Bounds from closed walks for the attractive Hubbard model on a chain with four-rings and four sites per cell at n = 1

Spin-½ electrons move on an infinite one-dimensional lattice with sites A, B, C and D in each cell. Each cell's bonds, with the far end's cell offset in brackets, are of three types:
  α: A–B, A–D
  β: B–C, C–D
  γ: A–A(1)
Coordination numbers are 4 for A, and 2 for B, C and D.

  H = −Σ_bonds t T_ij + Σ_sites U d_i,

with T_ij = Σ_σ (c†_iσ c_jσ + h.c.), n_i = n_i↑ + n_i↓ and d_i = n_i↑ n_i↓. Here t = 1 and U = −3. There is n = 1 electron per site, and e is the ground-state energy per site. What do closed walks prove about e and ⟨d⟩?

Bounds are rounded outwards (lower ones down, upper ones up). Gaps come from the printed bounds, as does the percentage after “at least”, which is rounded down.

The Langer–Mattis bound. The lattice is bipartite, so averaging over particle–hole conjugation makes every ⟨n_iσ⟩ = ½. Then b_iσ = (2n_i,−σ − 1)c_iσ has {b, b†} = 1 and ⟨{c, b†}⟩ = 0, so c and b obey Pauli's principle as two orbitals would. Since d = (c†b + b†c)/4 + n_σ/2, H is quadratic in them apart from U/4 per site, and a level ε of the hopping matrix gives the block [[ε, −0.375], [−0.375, 0]] for each spin. Filling the negative levels gives
  e ≥ −0.75 − avg √(ε² + 0.5625),
where avg is the mean over that matrix's spectrum. The Fermi sea in a staggered potential ±Δ, averaged over its sign, has ⟨d_i⟩ = ¼ + m_i², m_i being its staggered shift of ⟨n_i↑⟩. With |U|m² ≥ 2Δm − Δ²/|U|,
  e ≤ −0.75 + Δ²/3 − avg √(ε² + Δ²).

At wave number k the levels solve ε⁴ + (2 cos k)ε³ − 4ε² − (4 cos k)ε = 0. Let w count the walks of j steps to each site. Then Σw², averaged over the start, is M_2j = avg ε^2j.
  From A, by j:
    1: 1 on A(−1), B, D, A(1). Σw² = 4.
    2: 4 on A; 2 on C; 1 on A(−2), B(−1), D(−1), B(1), D(1), A(2). Σw² = 26.
    3: 7 on A(−1), A(1); 6 on B, D; 2 on C(−1), C(1); 1 on A(−3), B(−2), D(−2), B(2), D(2), A(3). Σw² = 184.
    4: 26 on A; 12 on C; 10 on A(−2), A(2); 9 on B(−1), D(−1), B(1), D(1); 2 on C(−2), C(2); 1 on A(−4), B(−3), D(−3), B(3), D(3), A(4). Σw² = 1358.
    5: 54 on A(−1), A(1); 38 on B, D; 18 on C(−1), C(1); 13 on A(−3), A(3); 12 on B(−2), D(−2), B(2), D(2); 2 on C(−3), C(3); 1 on A(−5), B(−4), D(−4), B(4), D(4), A(5). Σw² = 10296.
  From B (and likewise D), by j:
    1: 1 on A, C. Σw² = 2.
    2: 2 on B, D; 1 on A(−1), A(1). Σw² = 10.
    3: 6 on A; 4 on C; 1 on A(−2), B(−1), D(−1), B(1), D(1), A(2). Σw² = 58.
    4: 10 on B, D; 9 on A(−1), A(1); 2 on C(−1), C(1); 1 on A(−3), B(−2), D(−2), B(2), D(2), A(3). Σw² = 376.
    5: 38 on A; 20 on C; 12 on A(−2), A(2); 11 on B(−1), D(−1), B(1), D(1); 2 on C(−2), C(2); 1 on A(−4), B(−3), D(−3), B(3), D(3), A(4). Σw² = 2630.
    6: 72 on A(−1), A(1); 58 on B, D; 22 on C(−1), C(1); 15 on A(−3), A(3); 14 on B(−2), D(−2), B(2), D(2); 2 on C(−3), C(3); 1 on A(−5), B(−4), D(−4), B(4), D(4), A(5). Σw² = 19312.
  From C, by j:
    1: 1 on B, D. Σw² = 2.
    2: 2 on A, C. Σw² = 8.
    3: 4 on B, D; 2 on A(−1), A(1). Σw² = 40.
    4: 12 on A; 8 on C; 2 on A(−2), B(−1), D(−1), B(1), D(1), A(2). Σw² = 232.
    5: 20 on B, D; 18 on A(−1), A(1); 4 on C(−1), C(1); 2 on A(−3), B(−2), D(−2), B(2), D(2), A(3). Σw² = 1504.
    6: 76 on A; 40 on C; 24 on A(−2), A(2); 22 on B(−1), D(−1), B(1), D(1); 4 on C(−2), C(2); 2 on A(−4), B(−3), D(−3), B(3), D(3), A(4). Σw² = 10520.
Carried on to j = 6, this gives M_2 = (4 + 2 × 2 + 2)/4 = 2.5, M_4 = (26 + 2 × 10 + 8)/4 = 13.5, M_6 = (184 + 2 × 58 + 40)/4 = 85, M_8 = (1358 + 2 × 376 + 232)/4 = 585.5, M_10 = 4265 and M_12 = 32163.

In x = ε², the square root has negative even derivatives and positive odd ones. So Gauss's quadrature overestimates its mean, and Radau's, with an extra node at x = 0, underestimates it.
  One Gauss node, at M_2: e ≥ −0.75 − √(2.5 + 0.5625) ≥ −2.5000.
  One Radau node, at M_4/M_2 = 5.4 with weight M_2²/M_4 = 25/54, and Δ = 1.1: −0.75 + 121/300 − (29/54) × 1.1 − (25/54)√(5.4 + 1.21) gives e ≤ −2.1276.
More nodes are zeros of the orthogonal polynomials P_(j+1) = εP_j − a_j P_(j−1), with a_j = 2.5, 2.9, 242/145, 1080/319, 1015/792, 5057/2520. Each sum is of weight × square root, and its bound is certified from unrounded values.
  Gauss, to M_6: 29x² − 205x + 121 = 0 at 0.65001 and 6.41895; 0.67932 × 1.10114 + 0.32068 × 2.64224 ≈ 1.59534, so e ≥ −2.3454.
  Radau, to M_8, Δ = 1.05: 11x² − 115x + 247 = 0 at 3.02050 and 7.43404; 0.43725 × 1.05000 + 0.38145 × 2.03052 + 0.18130 × 2.92174 ≈ 1.76337, so e ≤ −2.1458.
  Gauss, to M_10: 72x³ − 845x² + 2269x − 385 = 0 at 0.18180, 3.78663 and 7.76768; 0.51297 × 0.86273 + 0.34573 × 2.08546 + 0.14130 × 2.88621 ≈ 1.57138, so e ≥ −2.3214.
  Radau, to M_12, Δ = 1.04: 385x³ − 5291x² + 20210x − 19407 = 0 at 1.45731, 4.36964 and 7.91591; 0.39087 × 1.04000 + 0.20500 × 1.59340 + 0.28138 × 2.33479 + 0.12275 × 2.99958 ≈ 1.75831, so e ≤ −2.1477.
Walks of 16 steps give −2.3193 ≤ e ≤ −2.1482, and of 24 or 32 steps give −2.3185 ≤ e ≤ −2.1482, in <0.1 s. By Radau's rule the lower formula is at most −2.3184.

Anderson's bound instead spreads one cell of H − μN over equivalent terms of an operator h on the sites A0 A1 B1 C1 D1 A2, numbered from 1, and takes its lowest level over all particle numbers. Sites are named by position, so B1 is site B of cell 1. The best weights, at μ = −1.5, round to
  h = −2(T_23 + T_25)/2 − 2(T_34 + T_45)/2 − (T_12 + T_26)/2 − 3 d_2 − 6(d_3 + d_5)/2 − 3 d_4 + 1.5 n_2 + 3(n_3 + n_5)/2 + 1.5 n_4.
With 0, 1, 2, … electrons the lowest levels are about 0.00, −0.72, −2.36, −2.54, −3.037, −3.037, −3.037, −3.037, −3.037, −2.54, −2.36, −0.72, 0.00. The proved minimum gives e ≥ [−3.0372 − 1.5 × 4]/4 = −2.2593.
Below, U varies, and the best bounds' gap is relative to U/2 minus the upper bound.
U | Langer–Mattis | cluster | upper bound | gap
−0.75 | −1.4656 | −1.4944 | −1.4192 | 4.4%
−1.5 | −1.7344 | −1.7315 | −1.6405 | 10%
−3 | −2.3185 | −2.2593 | −2.1482 | 17%
−6 | −3.5965 | −3.4913 | −3.3862 | 27%
−12 | −6.3693 | −6.2739 | −6.2042 | 34%
The cluster is better at U = −1.5, −3, −6 and −12. At large |U| the two formulas tend to U/2 − 5/|U| and U/2 − 2.5/|U|.

At U = −3, a matrix-product state of bond dimension 100 improves the upper bound to −2.2101, so at least 36% of the gap between the two 32-step bounds lies on the upper side. Thus −2.2593 ≤ e ≤ −2.2101. The lower bound comes from the cluster, as worked above. Since e is concave in U with slope ⟨d⟩, the chord to U = −0.75 gives ⟨d⟩ ≥ (−1.4656 + 2.2101)/2.25 ≥ 0.330, and that to U = −6 gives ⟨d⟩ ≤ (−2.2101 + 3.4913)/3 ≤ 0.428. Uncertified, the lower formula's slope is 0.405, and the best trial state has 0.384.